Density-matrix bounds for 1,2-difluoroethane (FCH₂CH₂F) as the C1–F1 bond stretches, (8e, 8o)

The model geometry is C2h, with these bond lengths in Å: C1–F1, C2–F2 1.37; C1–C2 1.53; C1–H1, C1–H2, C2–H3, C2–H4 1.09. Angles: F1–C1–C2 109°, H1–C1–C2 111°. Dihedrals: H1–C1–C2–F2 −62°, F1–C1–C2–F2 180°. From there C1–F1 is set to r = 1.2, 1.37, 1.6, 2, 2.3, 2.7 and 3.4 Å, the pieces moving rigidly. At each point H is the Coulomb Hamiltonian of 8 electrons in the 8 natural orbitals of a ¹A′ CASSCF/6-31G solution, with 13 inner orbitals (10 a′, 3 a″) kept full. This finite model is defined by its integrals in double precision, and its lower bounds say nothing about the continuum.

Orbitals at 1.37 Å (Cs labels; main atomic weights):
1 (a′): σ(C–C, C–H); C2 2s 40%, H3/H4 1s 29%
2 (a′): σ(C1–C2); C2 2p 39%, C1 2p 21%, H3/H4 1s 14%
3 (a″): σ(C2–H3, C2–H4); C2 2p 55%, H3/H4 1s 43%
4 (a′): σ(C1–F1); F1 2p 55%, C1 2p 30%
5 (a′): σ*(C1–F1); C1 2p 38%, F1 2p 22%, C1 2s 20%
6 (a″): σ*(C2–H3, C2–H4); H3/H4 1s 55%, C2 2p 39%
7 (a′): σ*(C1–C2); C1 2p 39%, C2 2p 38%
8 (a′): σ*(C–C, C–H); H3/H4 1s 47%, C2 2s 37%

E(r) is H's lowest singlet eigenvalue, in millihartree (mEh) from −276.836 hartree. The correlation energy will mean its depth below the restricted Hartree–Fock solution of H that is reached from Φ, the closed-shell determinant of these orbitals with most weight in that state. How do the lower bounds hold up along this path, and do MP2 or coupled cluster fall below them?

Energy bounds are rounded outwards (lower ones down, upper ones up), and MP2, CCSD and CCSD(T) energies towards E. The bounds' gaps, and the percentages that follow, come from the printed numbers.

⟨H⟩ is linear in the one- and two-electron density matrices (the moments), so its minimum under conditions that every state obeys is a lower bound, here certified in interval arithmetic. The minimizing moments are called the optimum. With annihilators a, occupations n = a†a and their total N, ⟨B†B⟩ ≥ 0 for any linear combination B of monomials aa (D), a†a† (Q) or a†a (G). For aaa (T1) or a†aa (T2), the three-electron terms cancel in ⟨B†B + BB†⟩ ≥ 0. The moments are spin-invariant, and obey the sum rules ⟨X(N − 8)⟩ = ⟨XS_z⟩ = 0 for X = 1 or a†a.

Full CI gives the trial state Ψ (¹A′), which is numerically exact, so the gaps below are the lower bounds' own slack.
r | natural occupations | weight of Φ | correlation energy | E ≤
1.2 Å | 1.99 1.98 1.98 1.98 0.02 0.02 0.02 0.01 | 0.96 | 79.1 | −31.646
1.37 Å | 1.98 1.98 1.98 1.97 0.03 0.02 0.02 0.02 | 0.96 | 86.5 | −86.221
1.6 Å | 1.98 1.98 1.98 1.94 0.06 0.02 0.02 0.02 | 0.94 | 98.5 | −81.242
2 Å | 1.98 1.98 1.98 1.83 0.17 0.02 0.02 0.02 | 0.88 | 128 | −25.840
2.3 Å | 1.98 1.98 1.98 1.66 0.34 0.02 0.02 0.02 | 0.80 | 163 | 7.613
2.7 Å | 1.98 1.98 1.98 1.39 0.61 0.02 0.02 0.02 | 0.67 | 217 | 30.051
3.4 Å | 1.98 1.98 1.98 1.11 0.89 0.02 0.02 0.02 | 0.54 | 293 | 39.454

Lower bounds, with each gap as a share of the correlation energy:
r | DQ | DQG | DQG+T1 | DQG+T1+T2
1.2 Å | −234 (256%) | −38.57 (8.8%) | −32.834 (1.5%) | −31.746 (0.13%)
1.37 Å | −313 (262%) | −93.51 (8.4%) | −87.572 (1.6%) | −86.336 (0.13%)
1.6 Å | −406 (330%) | −89.11 (8.0%) | −82.886 (1.7%) | −81.376 (0.14%)
2 Å | −497 (368%) | −34.62 (6.9%) | −28.02 (1.7%) | −26.005 (0.13%)
2.3 Å | −505 (314%) | −1.45 (5.6%) | 5.30 (1.4%) | 7.438 (0.11%)
2.7 Å | −491 (240%) | 21.25 (4.1%) | 27.94 (0.97%) | 29.885 (0.076%)
3.4 Å | −462 (171%) | 31.09 (2.9%) | 37.633 (0.62%) | 39.305 (0.051%)
mean seconds | 0.1 | 0.2 | 0.6 | 4.5

Next is the DQG optimum, uncertified. An eigenvalue is the least value of a condition's mean square over B with coefficients of norm 1 (– if above −10⁻⁵).
r | DQG gap | largest difference from Ψ's occupations | T1 eigenvalue | T2 eigenvalue | gap closed by T1
1.2 Å | 6.924 | 0.0036 | −0.0042 | −0.0056 | 83%
1.37 Å | 7.289 | 0.0040 | −0.0044 | −0.0060 | 81%
1.6 Å | 7.868 | 0.0041 | −0.0046 | −0.0075 | 79%
2 Å | 8.78 | 0.0047 | −0.0062 | −0.011 | 75%
2.3 Å | 9.063 | 0.0051 | −0.0068 | −0.011 | 74%
2.7 Å | 8.801 | 0.0053 | −0.0072 | −0.010 | 76%
3.4 Å | 8.364 | 0.0050 | −0.0074 | −0.011 | 78%

At 1.37 Å, Ψ has the leading weights |22220000⟩ 0.956, |22202000⟩ 0.0068, |12120101⟩ 0.0050 (digits are occupations of that point's natural orbitals, in order). The DQG optimum violates T2, for example on orbitals 4 [σ(C1–F1)], 5 [σ*(C1–F1)] and 7 [σ*(C1–C2)]. Take B₁ = a†₅↓a₇↑a₄↑ and B₂ = a†₅↓a₅↑a₄↑ (braces are anticommutators).
rounded mean of | Ψ | DQG
{B₁†, B₁} = n₄↑(1−n₅↓)n₇↑ + (1−n₄↑)n₅↓(1−n₇↑) = n₅↓ − n₄↑n₅↓ + n₄↑n₇↑ − n₅↓n₇↑ | 0.0142 | 0.0138
{B₂†, B₂} = n₄↑n₅↑(1−n₅↓) + (1−n₄↑)(1−n₅↑)n₅↓ | 0.0022 | 0.0010
{B₁†, B₂} = [n₄↑(1−n₅↓) − (1−n₄↑)n₅↓]a†₇↑a₅↑ = (n₄↑ − n₅↓)a†₇↑a₅↑ | 0.0052 | 0.0050
In the last column the cross term's size exceeds the Cauchy–Schwarz limit √(0.0138×0.0010) = 0.0037. For B = B₁ − 3B₂, ⟨B†B + BB†⟩ = 0.0138 + 9×0.0010 − 6×0.0050 = −0.0072, against 0.0028 in Ψ. Alone, this 2×2 block gives E ≥ −93.39, closing 1.6% of the gap.

That optimum also violates T1, for example on orbitals 3 [σ(C2–H3, C2–H4)], 6 [σ*(C2–H3, C2–H4)] and 8 [σ*(C–C, C–H)]. Take B₁ = a₈↓a₈↑a₃↑ and B₂ = a₆↓a₆↑a₃↑.
rounded mean of | Ψ | DQG
{B₁†, B₁} = n₃↑n₈↑n₈↓ + (1−n₃↑)(1−n₈↑)(1−n₈↓) = 1 − n₃↑ − n₈↑ − n₈↓ + n₃↑n₈↑ + n₃↑n₈↓ + n₈↑n₈↓ | 0.0094 | 0.0083
{B₂†, B₂} = n₃↑n₆↑n₆↓ + (1−n₃↑)(1−n₆↑)(1−n₆↓) | 0.0022 | 0.0008
{B₁†, B₂} = [n₃↑ + (1−n₃↑)]a†₈↑a†₈↓a₆↓a₆↑ = a†₈↑a†₈↓a₆↓a₆↑ | 0.0040 | 0.0042
In the last column the cross term's size exceeds the Cauchy–Schwarz limit √(0.0083×0.0008) = 0.0026. For B = B₁ − 2B₂, ⟨B†B + BB†⟩ = 0.0083 + 4×0.0008 − 4×0.0042 = −0.0053, against 0.0022 in Ψ. Alone, this 2×2 block gives E ≥ −93.46, closing 0.7% of the gap.

At 2.3 Å, where the DQG gap is largest in mEh, Ψ has the leading weights |22220000⟩ 0.803, |22202000⟩ 0.164, |22020200⟩ 0.0048. The DQG optimum violates T1, for example on orbitals 1 [σ(C–C, C–H)], 3 [σ(C1–C2)], 4 [σ(C1–F1)] and 8 [σ*(C2–H3, C2–H4)]. Take B₁ = a₈↑a₄↑a₃↑ and B₂ = a₈↑a₄↑a₁↑.
rounded mean of | Ψ | DQG
{B₁†, B₁} = n₃↑n₄↑n₈↑ + (1−n₃↑)(1−n₄↑)(1−n₈↑) = 1 − n₃↑ − n₄↑ − n₈↑ + n₃↑n₄↑ + n₃↑n₈↑ + n₄↑n₈↑ | 0.0081 | 0.0056
{B₂†, B₂} = n₁↑n₄↑n₈↑ + (1−n₁↑)(1−n₄↑)(1−n₈↑) | 0.0045 | −0.0001
{B₁†, B₂} = [n₄↑n₈↑ − (1−n₄↑)(1−n₈↑)]a†₃↑a₁↑ = −(1 − n₄↑ − n₈↑)a†₃↑a₁↑ | 0.0025 | 0.0038
The last column's −0.0001 for B₂ is already impossible, and the cross term makes it worse. For B = B₁ − 2B₂, ⟨B†B + BB†⟩ = 0.0056 − 4×0.0001 − 4×0.0038 = −0.0100, against 0.0161 in Ψ. Alone, this 2×2 block gains next to nothing.

That optimum also violates T2, for example on orbitals 1 [σ(C–C, C–H)], 3 [σ(C1–C2)], 5 [σ*(C1–F1)] and 8 [σ*(C2–H3, C2–H4)]. Take B₁ = a†₅↑a₈↑a₃↑ and B₂ = a†₅↑a₈↑a₁↑.
rounded mean of | Ψ | DQG
{B₁†, B₁} = n₃↑(1−n₅↑)n₈↑ + (1−n₃↑)n₅↑(1−n₈↑) = n₅↑ − n₃↑n₅↑ + n₃↑n₈↑ − n₅↑n₈↑ | 0.0086 | 0.0063
{B₂†, B₂} = n₁↑(1−n₅↑)n₈↑ + (1−n₁↑)n₅↑(1−n₈↑) | 0.0046 | −0.0006
{B₁†, B₂} = [(1−n₅↑)n₈↑ − n₅↑(1−n₈↑)]a†₃↑a₁↑ = −(n₅↑ − n₈↑)a†₃↑a₁↑ | 0.0027 | 0.0041
The last column's −0.0006 for B₂ is already impossible, and the cross term makes it worse. For B = B₁ − 2B₂, ⟨B†B + BB†⟩ = 0.0063 − 4×0.0006 − 4×0.0041 = −0.0125, against 0.0162 in Ψ. Alone, this 2×2 block gains next to nothing.

At 3.4 Å, Ψ has the leading weights |22220000⟩ 0.539, |22202000⟩ 0.428, |22020200⟩ 0.0031. The DQG optimum violates T1, for example on orbitals 1 [σ(C–C, C–H)], 3 [σ(C1–C2)] and 6 [σ*(C1–C2)]. Take B₁ = a₆↑a₁↓a₁↑ and B₂ = a₆↑a₃↓a₃↑.
rounded mean of | Ψ | DQG
{B₁†, B₁} = n₁↑n₁↓n₆↑ + (1−n₁↑)(1−n₁↓)(1−n₆↑) = 1 − n₁↑ − n₁↓ − n₆↑ + n₁↑n₁↓ + n₁↑n₆↑ + n₁↓n₆↑ | 0.0101 | 0.0104
{B₂†, B₂} = n₃↑n₃↓n₆↑ + (1−n₃↑)(1−n₃↓)(1−n₆↑) | 0.0015 | 0.0000
{B₁†, B₂} = [n₆↑ + (1−n₆↑)]a†₁↑a†₁↓a₃↓a₃↑ = a†₁↑a†₁↓a₃↓a₃↑ | 0.0027 | 0.0045
In the last column B₂ has a mean square of about zero, which by Cauchy–Schwarz leaves no room for such a cross term. For B = B₁ − 2B₂, ⟨B†B + BB†⟩ = 0.0104 + 4×0.0000 − 4×0.0045 = −0.0076, against 0.0053 in Ψ. Alone, this 2×2 block gives E ≥ 31.17, closing 1.0% of the gap.

MP2, CCSD (iterated from the CISD amplitudes) and CCSD(T) are floating-point values for the same H, on the restricted Hartree–Fock solution that Φ relaxes to. A value below a lower bound is marked with the first rung that shows it. A ? means that the printed bounds do not decide. Unmarked values lie above E.
r | HOMO–LUMO gap (hartree) | MP2 | CCSD | CCSD(T)
1.2 Å | 1.25 | −10.7 | −31.43 | −31.566
1.37 Å | 1.23 | −62.2 | −85.96 | −86.131
1.6 Å | 0.98 | −51.9 | −80.85 | −81.119
2 Å | 0.63 | 18.5 | −25.00 | −25.660
2.3 Å | 0.47 | 69.1 | 8.89 | 7.598 ?
2.7 Å | 0.33 | 113.6 | 31.58 | 28.91 < DQG+T1+T2
3.4 Å | 0.21 | 118.8 | 40.62 | 35.4 < DQG+T1
CCSD(T) is below this H's exact energy at 2.7 Å and 3.4 Å, at 3.4 Å by at least 39.305 − 35.4 = 3.905 mEh (1.3% of the correlation energy).

One point's lower bound and another's upper bound enclose E(3.4 Å) − E(1.37 Å), which the trial energies put at 125.675.
conditions | at least | at most | width over that
DQG | 31.09 − (−86.221) = 117.311 | 39.454 − (−93.51) = 132.964 | 12%
DQG+T1 | 37.633 − (−86.221) = 123.854 | 39.454 − (−87.572) = 127.026 | 2.5%
DQG+T1+T2 | 39.305 − (−86.221) = 125.526 | 39.454 − (−86.336) = 125.79 | 0.21%
DQG+T1 proves that 1.37 Å is the lowest of these points in this orbital space, whereas DQG cannot rule out 1.6 Å.